Bounds on the magnetization of the t–J model on the sawtooth chain at n = 5/6

Spin-½ electrons move on an infinite one-dimensional lattice with sites A and B in each cell, and the operators c are projected so that no site is doubly occupied. Each cell's bonds, with the far end's cell offset in brackets, are of two types:
  α (base): A–A(1), with t = 1, J = 1.5
  β (teeth): A–B, B–A(1), with t = 0.7, J = 0.73
Coordination numbers are 4 for A, and 2 for B.

  H = Σ_bonds [−t T_ij + J(S_i·S_j − (1/4) n_i n_j)],

with T_ij = Σ_σ (c†_iσ c_jσ + h.c.), n_i = n_i↑ + n_i↓ and S_i the spin at i. There are n = 5/6 electrons per site, or 5/3 per cell. Let m be twice the total Sᶻ per site, and e(m) the lowest energy per site at that m. How large can m be in a ground state, with and without a field term −b m?

Bounds are rounded outwards (lower ones down, upper ones up), and the lines' intercepts down. Percentages come from the printed numbers, and the percentage of saturation is rounded up.

Lower bounds come from Anderson's argument. In a symmetry-averaged state equivalent terms have equal means, so one cell of H − μ Σ n_i − 2bSᶻ has the same mean as any cluster operator h with the same total coefficient for each type of term. That mean is at least the lowest level of h over all particle numbers. The coefficients are optimized on the sites A0 B0 A1 B1 A2, and then on A0 B0 A1 B1 A2 B2 A3 B3 A4, there with T_ij and S_i·S_j allowed on further pairs, in 5 s a point. Sites are named by position, so B1 is site B of cell 1. Upper bounds are from matrix-product states of bond dimension up to 56. The gap between the two is given relative to the energy 0.6248 that the lowest trial state gains over uncorrelated sites, filled at random. These have energy −0.2569.

At m = 1/6, with sites numbered from 1 as listed, the coefficients on five sites, at μ = 0.18 and b = 0.01, round to
  h = −(T_13 + T_35)/2 − 0.03(T_12 + T_45)/2 − 1.37(T_23 + T_34)/2 + 1.5(S_1·S_3 + S_3·S_5)/2 + 0.07(S_1·S_2 + S_4·S_5)/2 + 1.39(S_2·S_3 + S_3·S_4)/2 − 0.375(n_1 n_3 + n_3 n_5)/2 + 0.415(n_1 n_2 + n_4 n_5)/2 − 0.78(n_2 n_3 + n_3 n_4)/2 − 0.21(n_1 + n_5)/2 + 0.03 n_3 − 0.18(n_2 + n_4)/2 − 0.02 Sᶻ_3 − 0.02(Sᶻ_2 + Sᶻ_4)/2.
With 0, 1, 2, … electrons the lowest levels are about 0.00, −1.25, −2.05, −2.170, −2.166, −2.170. The proved minimum gives e ≥ [−2.1701 + 0.18 × 5/3 + 0.01 × 1/3]/2 ≥ −0.9334. A separate certificate, not shown, has less rounded coefficients, and its own minimum over all particle numbers gives −0.9322.

At m = 13/18, the coefficients on five sites, at μ = −0.35 and b = 1.42, round to
  h = −(T_13 + T_35)/2 − 0.68(T_12 + T_45)/2 − 0.72(T_23 + T_34)/2 + 1.5(S_1·S_3 + S_3·S_5)/2 + 0.66(S_1·S_2 + S_4·S_5)/2 + 0.8(S_2·S_3 + S_3·S_4)/2 − 0.375(n_1 n_3 + n_3 n_5)/2 − 0.155(n_1 n_2 + n_4 n_5)/2 − 0.21(n_2 n_3 + n_3 n_4)/2 + 0.26(n_1 + n_5)/2 + 0.09 n_3 + 0.35(n_2 + n_4)/2 − 1.4(Sᶻ_1 + Sᶻ_5)/2 − 1.44 Sᶻ_3 − 2.84(Sᶻ_2 + Sᶻ_4)/2.
The levels are about 0.00, −1.54, −2.29, −2.453, −2.453, −2.453. The proved minimum gives e ≥ [−2.4533 − 0.35 × 5/3 + 1.42 × 13/9]/2 ≥ −0.4928. A separate certificate with less rounded coefficients gives −0.4924.

The table's other lower bounds, including all those on 9 sites, come from separate certificates that are not shown. Unless stated otherwise, what follows uses the better lower bound in each row. Full polarization is m = 5/6. Each certificate holds at every m, as a line of slope b below e(m).
m | lower bound, 5 sites | lower bound, 9 sites | upper bound | gap | the better bound's line
0 | −0.9326 | −0.8974 | −0.8817 | 2.5% | −0.8974
1/6 | −0.9322 | −0.8974 | −0.8817 | 2.5% | −0.8983 + 0.005m
1/3 | −0.8978 | −0.8584 | −0.8367 | 3.5% | −1.0078 + 0.448m
1/2 | −0.7956 | −0.7424 | −0.7256 | 2.7% | −1.2344 + 0.984m
2/3 | −0.5708 | −0.5496 | −0.5365 | 2.1% | −1.469 + 1.379m
13/18 | −0.4924 | −0.4719 | −0.4603 | 1.9% | −1.4946 + 1.416m
5/6 | −0.3334 | −0.3027 | −0.2936 | 1.5% | –
At full polarization any large enough b will do, so no line is listed.

Without a field, no line may lie above a trial energy at the ground state's m. Here the state with m = 0 reaches −0.8817, so m ≤ (−0.8817 + 1.0078)/0.448 ≤ 0.29. That is 35% of saturation at most. By convexity and spin reversal e(0) is the minimum, so full polarization costs at least −0.3027 + 0.8817 = 0.579 and at most −0.2936 + 0.8974 = 0.6038 per site. To beat the state with m = 13/18, saturation needs b ≥ (−0.3027 + 0.4603)/(1/9) ≥ 1.418.

In a field, m minimizes e − bm. A line a + sm and a trial value Φ of e − bm then require a + (s − b)m ≤ Φ.
  At b = 0.3 the state with m = 1/3 reaches −0.9367, so m ≥ (−0.9367 + 0.8974)/(0 − 0.3) ≥ 0.13 and m ≤ (−0.9367 + 1.2344)/(0.984 − 0.3) ≤ 0.44.
  At b = 0.6 the state with m = 1/3 reaches −1.0367, so m ≥ (−1.0367 + 0.8983)/(0.005 − 0.6) ≥ 0.23 and m ≤ (−1.0367 + 1.2344)/(0.984 − 0.6) ≤ 0.52.
  At b = 0.8 the state with m = 1/2 reaches −1.1256, so m ≥ (−1.1256 + 1.0078)/(0.448 − 0.8) ≥ 0.33 and m ≤ (−1.1256 + 1.2344)/(0.984 − 0.8) ≤ 0.60.
  At b = 1.1 the state with m = 1/2 reaches −1.2756, so m ≥ (−1.2756 + 1.0078)/(0.448 − 1.1) ≥ 0.41 and m ≤ (−1.2756 + 1.4946)/(1.416 − 1.1) ≤ 0.70.

Convexity also brackets the field that holds a given m between chords (lower limits under 0.01 are left out):
  m = 1/6: b ≤ (−0.8367 + 0.8974)/(1/6) ≤ 0.37
  m = 1/3: b ≥ (−0.8584 + 0.8817)/(1/6) ≥ 0.13 and b ≤ (−0.7256 + 0.8584)/(1/6) ≤ 0.80
  m = 1/2: b ≥ (−0.7424 + 0.8367)/(1/6) ≥ 0.56 and b ≤ (−0.5365 + 0.7424)/(1/6) ≤ 1.24
  m = 2/3: b ≥ (−0.5496 + 0.7256)/(1/6) ≥ 1.05 and b ≤ (−0.2936 + 0.5496)/(1/6) ≤ 1.54
  m = 13/18: b ≥ (−0.4719 + 0.5365)/(1/18) ≥ 1.16 and b ≤ (−0.2936 + 0.4719)/(1/9) ≤ 1.61